Inner projections for two electrons on a sphere

Two electrons on the surface of a sphere in ℝ³ have H = −½(∇₁² + ∇₂²) + V, with V = 1/r along the chord r, for unit radius. For a radius of 1 bohr the energy is E hartree. E is the second level of symmetry ³P°, whose states are functions of r times z₁ − z₂.

Bounds are rounded outwards (lower ones down, upper ones up). Gaps come from the printed numbers.

Write the state as f(r) times the free state with orbital momenta 0 and 1. On f, H = 1 + K + V, and means ⟨…⟩ have the weight r³ on [0, 2]. Here Krᵏ = ¼k(k + 4) rᵏ − k(k + 2) rᵏ⁻², so Kr = −3/r + (5/4)r and Kr² = −8 + 3r². Its levels are 0, 3, 8, 15, … ⟨Krᵏ⟩ = 0 and ⟨r⟩ = 8/5 give ⟨r⁻¹⟩ = 2/3, ⟨r²⟩ = 8/3, ⟨r³⟩ = 32/7, ⟨r⁴⟩ = 8 and ⟨r⁵⟩ = 128/9.

Schwarz's inequality gives V ≥ |g⟩⟨g|/⟨g²/V⟩ for any g. Choosing g = (K − ε)f makes this weaker repulsion solvable: it lifts as many of K's levels above ε as the quadratic form G = ⟨fg⟩ + ⟨g²/V⟩ has negative directions. Try f = 1 − (3/8)r², with Kf = 3 − (9/8)r² and 1/V = r:
⟨f²⟩ = ⟨1 − (3/4)r² + (9/64)r⁴⟩ = 1 − 2 + 9/8 = 1/8
⟨rf²⟩ = ⟨r − (3/4)r³ + (9/64)r⁵⟩ = 8/5 − 24/7 + 2 = 6/35.
So G = (6/35)(ε − 3)² − (1/8)(ε − 3), negative from 3.000 to 3.729. Hence E − 1 ≥ 3.729.

At ε = 3.855, one of two levels must be lifted:
f = 1 + 0.61r − 0.73r²
g = −1.83/r + 1.985 − 1.58905r + 0.62415r²
⟨fg⟩ ≈ ⟨−1.83/r + 0.8687 + 0.9577r − 1.7942205r² + 1.540738r³ − 0.4556295r⁴⟩ ≈ −0.205230
⟨g²/V⟩ ≈ ⟨3.3489/r − 7.2651 + 9.756148r − 8.5929175r² + 5.0029554r³ − 1.9836111r⁴ + 0.38956322r⁵⟩ ≈ 0.205109.
G ≈ −0.000121 < 0, so E − 1 ≥ 3.855. Bazley's projection on 2, 3, 4, 8 and 16 of K's eigenfunctions gives 3.773, 3.835, 3.850, 3.8608 and 3.86222.

Building f from the first n of 1, r, r², …, with Rayleigh–Ritz in the same, encloses E − 1. Gaps are relative to V's shift of this level, about 0.862.
n | lower | upper | gap | time
3 | 3.8557 | 3.8632 | 0.87% | 10 ms
4 | 3.862421 | 3.862450 | 0.0034% | 20 ms
6 | 3.8624480695 | 3.8624480755 | 7.0×10⁻⁷% | 20 ms
So 4.8624480695 ≤ E ≤ 4.8624480755.